Casimir inequalities for the spin-(1, 3/2, 1) Heisenberg three-leg ladder

Each cell n ∈ ℤ has spins aₙ, bₙ and cₙ of lengths 1, 3/2 and 1 (ħ = 1), and

H = Σₙ [aₙ·aₙ₊₁ + bₙ·bₙ₊₁ + cₙ·cₙ₊₁ + 2 (aₙ·bₙ + bₙ·cₙ)].

Bound the ground-state energy per cell, e, in exact rationals by adding angular momenta.

Bounds and percentage ranges are rounded outwards (lower ends down, upper ends up). The gap and percentages come from the printed bounds.

Averaged over n, let x = ⟨aₙ·aₙ₊₁ + cₙ·cₙ₊₁⟩/2, y = ⟨bₙ·bₙ₊₁⟩ and z = ⟨aₙ·bₙ + bₙ·cₙ⟩/2, so that e = 2x + y + 4z. A block here is two groups of spins, with one coupling inside each and one between them. The pairs in a group of total length A add up to [A(A + 1) − Σs(s + 1)]/2, and groups of lengths A ≥ B have a scalar product in [−B(A + 1), AB]. A block's lowest level, averaged over its images under the lattice's symmetries, is a linear inequality on the means, and a linear program combines these.

Single bonds give x ≥ −2, y ≥ −15/4 and z ≥ −5/2, so e ≥ −4 − 15/4 − 10 = −71/4 = −17.75.

Blocks of three spins:
- a₁·(b₁ + a₂) ≥ −1×(5/2 + 1), so x + z ≥ −7/2 (the last optimum had −9/2).
- b₂·(b₁ + b₃) ≥ −3/2×(3 + 1), so y ≥ −3 (was −15/4).
- b₁·(a₁ + c₁) ≥ −3/2×(2 + 1), so z ≥ −9/4 (was −5/2).
Then e = 2(x + z) + y + 2z ≥ −7 − 3 − 9/2 = −29/2 = −14.5. An optimal point is x = −5/4, y = −3, z = −9/4.

Blocks of four spins:
- a₂·(a₁ + b₂ + a₃) ≥ −1×(7/2 + 1), so 2x + z ≥ −9/2 (was −19/4).
- b₁·(a₁ + c₁ + b₂) ≥ −3/2×(7/2 + 1), so y + 2z ≥ −27/4 (was −15/2).
Then e = (2x + z) + (y + 2z) + z ≥ −9/2 − 27/4 − 9/4 = −27/2 = −13.5. An optimal point is x = −9/8, y = −9/4, z = −9/4. Such blocks of five or six gain nothing in x, y and z alone.

All two-group blocks of up to six among seven consecutive spins (ordered a₁, b₁, c₁, a₂, …), with 10 unknowns, stay at −27/2.

From above, take products of blocks in which two groups at full length are coupled to their least total spin. The projection theorem gives the moments, and a bond between blocks has their product. Periods of 1, 2 and 3 cells were searched.
- Single spins, repeated every two cells: point a₁, c₁, b₂ up and b₁, a₂, c₂ down. Then x = −1, y = −9/4 and z = −3/2, so e ≤ −41/4 = −10.25.
- Pairs: nothing lower was found.
- Up to five spins: nothing lower was found.

Numerically, locally translation-invariant density matrices on 7 spins certify e ≥ −12.824 (3 s for the best cluster tried), and a matrix-product state of bond dimension 32 certifies e ≤ −12.265 (2 s). The gap between the rational bounds −27/2 and −41/4 is 3.25, about 26% of |e| ≈ 12.265. By the numerical bounds, the rational lower bound's own error is 20 to 38% of that gap.

The matrix-product state has x = −1.0808, y = −2.1808 and z = −1.9807 (uncertified). Its excess over −27/2, which includes its own error, is the sum of each inequality's slack times its multiplier:

inequality | slack | multiplier | product
2x + z ≥ −9/2 | 0.3577 | 1 | 0.3577
y + 2z ≥ −27/4 | 0.6078 | 1 | 0.6078
z ≥ −9/4 | 0.2693 | 1 | 0.2693

These products, from the rounded means, add up to 1.2348.

With coupling J on the z bonds, e = 2x + y + 2Jz. Other blocks then matter too:
- a₂·(a₁ + a₃) ≥ −1×(2 + 1), so x ≥ −3/2.
- b₂·(b₁ + a₂ + c₂ + b₃) ≥ −3/2×(5 + 1), so y + z ≥ −9/2.
- b₂·(b₁ + a₂ + b₃) ≥ −3/2×(4 + 1), so 2y + z ≥ −15/2.

J | optimal x, y, z | e ≥
0 to 1 | −3/2, −3, −3/2 | −6 − 3J
1 to 4 | −9/8, −9/4, −9/4 | −9/2 − (9/2)J